Certified bond orders and spin correlations of a C₁₂H₁₀ non-Kekulé diradical with two squares in the Hubbard model

The molecule is C₁₂H₁₀, with the SMILES [CH2]C(=C)C1=C2C=C(C([CH2])=C)C2=C1. Its 12 carbons, numbered in that order, have one π orbital each, and the 13 bonds are 1–2–3, 4–5–6–7–8–9, 11–12, 2–4, 4–12, 5–11, 7–11 and 8–10. The Hamiltonian is H = −t Σ hᵢⱼ + U Σ nᵢ↑nᵢ↓, where hᵢⱼ = Σσ (c†ᵢσ cⱼσ + h.c.) hops along a bond. Here t = 1 and U = 1, so energies are in units of t.

Consider the lowest state of this finite lattice model with 12 π electrons and total spin S = Sᶻ = 0, or the equal mixture if there are several. We bound its expectation values of 12 local operators X, such as h₅₆, n₁↑n₁↓ and S₅·S₆. A bond's order is ⟨hᵢⱼ⟩/2.

Bounds are rounded outwards (lower ones down, upper ones up). Ratios and percentages come from the printed numbers.

The Hückel levels are ±2.573, ±1.872, ±1.453, ±0.796, ±0.359 and 0 (twice), so 12 free electrons leave an open shell, with two in the two orbitals at 0. A Lanczos vector of spin 0 over 853,776 determinants shows that the lowest singlet has ⟨H⟩ ≤ −11.5978, against −11.3985 for the best determinant found, a correlation energy of 0.1993. So that singlet's ⟨X⟩ lies between the least and greatest values over all moments that obey its ceiling on ⟨H⟩, make ⟨A†B⟩ a positive semidefinite matrix, and have ⟨A†Z⟩ = 0 for Z = Σnᵢ − 12 and the total Sᶻ and S⁺. They are also invariant under spin rotations, particle–hole conjugation and the eight permutations of the atoms that preserve H. A and B run over 1, cᵢσ, nᵢ, nᵢ↑nᵢ↓, cᵢ↑cᵢ↓ and the spins Sᵢ and the families below, together with adjoints, spin-rotated images and i ↔ j.

level | added | moments | ⟨H⟩ ≥ | room under the ceiling | room/correlation energy | seconds for all X
1 | nᵢ↓cᵢ↑ on the 12 atoms | 160 | −11.9405 | 0.3427 | 172% | 2.6
2 | Sᶻᵢcⱼ↑ + S⁻ᵢcⱼ↓ on the 13 bonds; Sᶻᵢcₖ↑ + S⁻ᵢcₖ↓ on the 16 pairs i, k two bonds apart | 602 | −11.6477 | 0.0499 | 25% | 16
3 | c†ᵢσ cⱼσ′ and cᵢσ cⱼσ′ on the 13 bonds; nᵢcⱼ↑ on the 13 bonds; c†ⱼ↓cᵢ↑cᵢ↓ on the 13 bonds | 1448 | −11.6236 | 0.0258 | 13% | 110
4 | stationarity conditions, ⟨[H, A†B]⟩ = 0, true of any eigenstate, for A and B of the form cᵢ↑ or nᵢ↓cᵢ↑ | 1448 | −11.6211 | 0.0233 | 12% | 110

Each end of each interval on ⟨X⟩ has its own verified certificate.

X | level 1 | level 2 | level 3 | level 4 | symmetry-averaged trial state
h₁₂ | [1.01, 1.40] | [1.172, 1.324] | [1.200, 1.309] | [1.241, 1.280] | 1.266
h₂₄ | [0.28, 1.25] | [0.60, 0.99] | [0.653, 0.926] | [0.744, 0.822] | 0.777
h₄₅ | [0.48, 1.57] | [1.01, 1.37] | [1.076, 1.329] | [1.127, 1.260] | 1.231
h₄,₁₂ | [0.48, 1.41] | [0.77, 1.09] | [0.816, 1.037] | [0.881, 0.978] | 0.918
h₅₆ | [0.68, 1.71] | [1.20, 1.53] | [1.268, 1.499] | [1.328, 1.439] | 1.408
h₅,₁₁ | [−0.54, 1.12] | [−0.12, 0.48] | [−0.045, 0.382] | [0.094, 0.260] | 0.139
h₅₆ − h₅,₁₁ | [−0.29, 1.98] | [0.80, 1.56] | [0.943, 1.477] | [1.080, 1.328] | 1.269
n₁↑n₁↓ | [0.046, 0.190] | [0.109, 0.167] | [0.1174, 0.1592] | [0.1298, 0.1485] | 0.1408
n₂↑n₂↓ | [0.131, 0.323] | [0.188, 0.251] | [0.1964, 0.2418] | [0.2163, 0.2247] | 0.2201
S₁·S₃ | [−0.69, 0.69] | [0.063, 0.153] | [0.090, 0.145] | [0.095, 0.135] | 0.126
S₅·S₆ | [−0.61, 0.61] | [−0.318, −0.174] | [−0.294, −0.194] | [−0.268, −0.218] | −0.242
S₅·S₁₁ | [−0.65, 0.65] | [−0.137, 0.047] | [−0.101, 0.031] | [−0.096, 0.029] | −0.019

Level 2 proves that bond 5–6 has a higher order than 5–11 and that the spins on atoms 1 and 3 are ferromagnetically correlated. Subtracting level 4's intervals of h₅₆ and h₅,₁₁ would give [1.068, 1.345], 1.12 times as wide as bounding the difference itself. Stationarity narrows the intervals by 5% for S₅·S₁₁ up to 81% for n₂↑n₂↓.

A worse trial state raises the ceiling. At level 3 the interval for h₅,₁₁ then grows like this:

ceiling raised by | room | interval | width/√room
0 | 0.0258 | [−0.045, 0.382] | 2.7
0.03 | 0.0558 | [−0.142, 0.486] | 2.7
0.08 | 0.1058 | [−0.257, 0.611] | 2.7
0.4 | 0.4258 | [−0.663, 1.110] | 2.7

From the first row to the third, the width goes as the room to the power 0.50, near the ½ expected if the least energy at fixed ⟨X⟩ is quadratic in ⟨X⟩.